Partition function of an Ising ferromagnet on a random graph

Spins σ = ±1 on sites a to l have H = −ΣJσσ′ over 22 bonds.
J = 1: ab, aj, be, bi, bk, cj, de, dg, dl, fj, gk
J = 2: ag, bd, fl, hk
J = 3: af, bc, cg, dh, ej, fh, ik
Bound ln Z at kT = 4.

Bounds are rounded outwards (lower ones down, upper ones up), and the gaps between them come from the printed numbers.

As a trial state, keep only the tree af, bc, bd, cg, dh, ej, fh, fj, fl, hk, ik. Correlations multiply along it, with t₁ = tanh(1/4) = 0.2449, t₂ = tanh(1/2) = 0.4621 and t₃ = tanh(3/4) = 0.6351, so the other bonds' J⟨σσ⟩ are: ab via fhd, t₂t₃³; ag via fhdbc, 2t₂t₃⁵; aj via f, t₁t₃; be via dhfj, t₁t₂t₃³; bi via dhk, t₂²t₃²; bk via dh, t₂²t₃; cj via bdhf, t₁t₂t₃³; de via hfj, t₁t₃³; dg via bc, t₂t₃²; dl via hf, t₂t₃²; gk via cbdh, t₂²t₃³. Gibbs–Bogoliubov adds (t₁t₃ + t₂²t₃ + 2t₂t₃² + t₁t₃³ + t₂²t₃² + t₂t₃³ + 2t₁t₂t₃³ + t₂²t₃³ + 2t₂t₃⁵)/T to 12 ln 2 + 7 ln cosh(3/4) + 3 ln cosh(1/2) + ln cosh(1/4), so ln Z ≥ 10.801. Retuning the tree's correlations gives 11.410, with fj moving most, to 0.79.

If a random tree contains each bond with probability ρ, then H is the mean of tree models with couplings J/ρ, and convexity bounds ln Z from above. With the two trees
af, bc, be, cg, dg, ej, fj, fl, gk, hk, ik
ab, ag, aj, bd, bi, bk, cj, de, dh, dl, fh
equally likely, ln Z ≤ 12 ln 2 + (11/2) ln cosh(1/2) + (7/2) ln cosh(3/2) + 2 ln cosh(1) ≤ 12.840. Weighting all spanning trees by Π|J| makes ρ = |J| times the effective resistance: it runs from about 0.29 on ab to about 0.81 on ik. The unrounded values give 12.462.

Any n sites can hold Σρ ≤ n − 1, and within that limit the best ρ evens out |J|/ρ. Taking the densest part each time, and then contracting it, gives the bonds among a, b, c, d, e, f, g, h, i, j, k, with Σ|J| = 37 for ten tree bonds; then dl, fl, with Σ|J| = 3 for one tree bond. So ln Z ≤ 12 ln 2 + 10 ln cosh(37/40) + ln cosh(3/4) ≤ 12.355, whatever the signs.

Splitting Z by the relative signs of some spins merges them into one, which feels the sum of their fields. Each line bounds one branch's ln Z with its own best ρ, after any constant ΣJσσ′/T among the merged spins.
b = g: field 3a + 6c + 3d + e + i + 2k; 11 ln 2 + ln cosh(3/2) + 8 ln cosh(31/32) + ln cosh(3/4) ≤ 12.020
b = −g: field −a + d + e + i; 11 ln 2 + 9 ln cosh(3/4) + ln cosh(1/4) ≤ 9.980
b = g = h: field 3a + 6c + 6d + e + 3f + i + 4k; 10 ln 2 + 2 ln cosh(3/2) + 2 ln cosh(9/8) + 4 ln cosh(1) + ln cosh(3/4) ≤ 11.700
b = g = −h: field 3a + 6c + e − 3f + i; 10 ln 2 + ln cosh(3/2) + 2 ln cosh(9/8) + 2 ln cosh(7/8) + ln cosh(3/4) + 2 ln cosh(1/2) + ln cosh(1/4) ≤ 10.065
b = −g = h: field −a + 4d + e + 3f + i + 2k; 10 ln 2 + ln cosh(1) + 4 ln cosh(7/8) + 3 ln cosh(3/4) + ln cosh(1/4) ≤ 9.540
b = −g = −h: field −a − 2d + e − 3f + i − 2k; 10 ln 2 + 2 ln cosh(7/8) + 6 ln cosh(3/4) + ln cosh(1/4) ≤ 9.197
The table sums Z over these branches and those of further splits, giving each its own retuned tree for the lower bound. The spins are picked greedily for the upper bound, in an untimed search. Gaps are relative to ln Z − 12 ln 2, which by enumeration is 3.365.
spins merged | ln Z ≥ | ln Z ≤ | gap | time
bg | 11.507 | 12.143 | 19% | 0.1 s
bgh | 11.594 | 12.031 | 13% | 0.2 s
bgha | 11.640 | 11.870 | 6.8% | 0.3 s
bghaj | 11.665 | 11.791 | 3.7% | 0.5 s
bghaje | 11.667 | 11.742 | 2.2% | 0.9 s
bghajei | 11.673 | 11.704 | 0.92% | 2 s
bghajeil | 11.682 | 11.683 | 0.030% | 0.3 s

Of three rings of 3 bonds, none is frustrated; of 13 rings of 4 bonds, none is frustrated. Enumeration gives the levels −40 (×2), −34 (×2), −32 (×2), −30 (×6), … and ln Z = 11.683. Bethe's choice ρ = 1 gives 10.946, which the bounds already show to be too low. At other temperatures, without branching, ln Z is bounded as follows.
T | tree ≥ | exact | reweighted ≤
16 | 8.46 | 8.50 | 8.61
8 | 8.92 | 9.06 | 9.42
2 | 20.78 | 20.79 | 20.99
1 | 40.69 | 40.70 | 40.71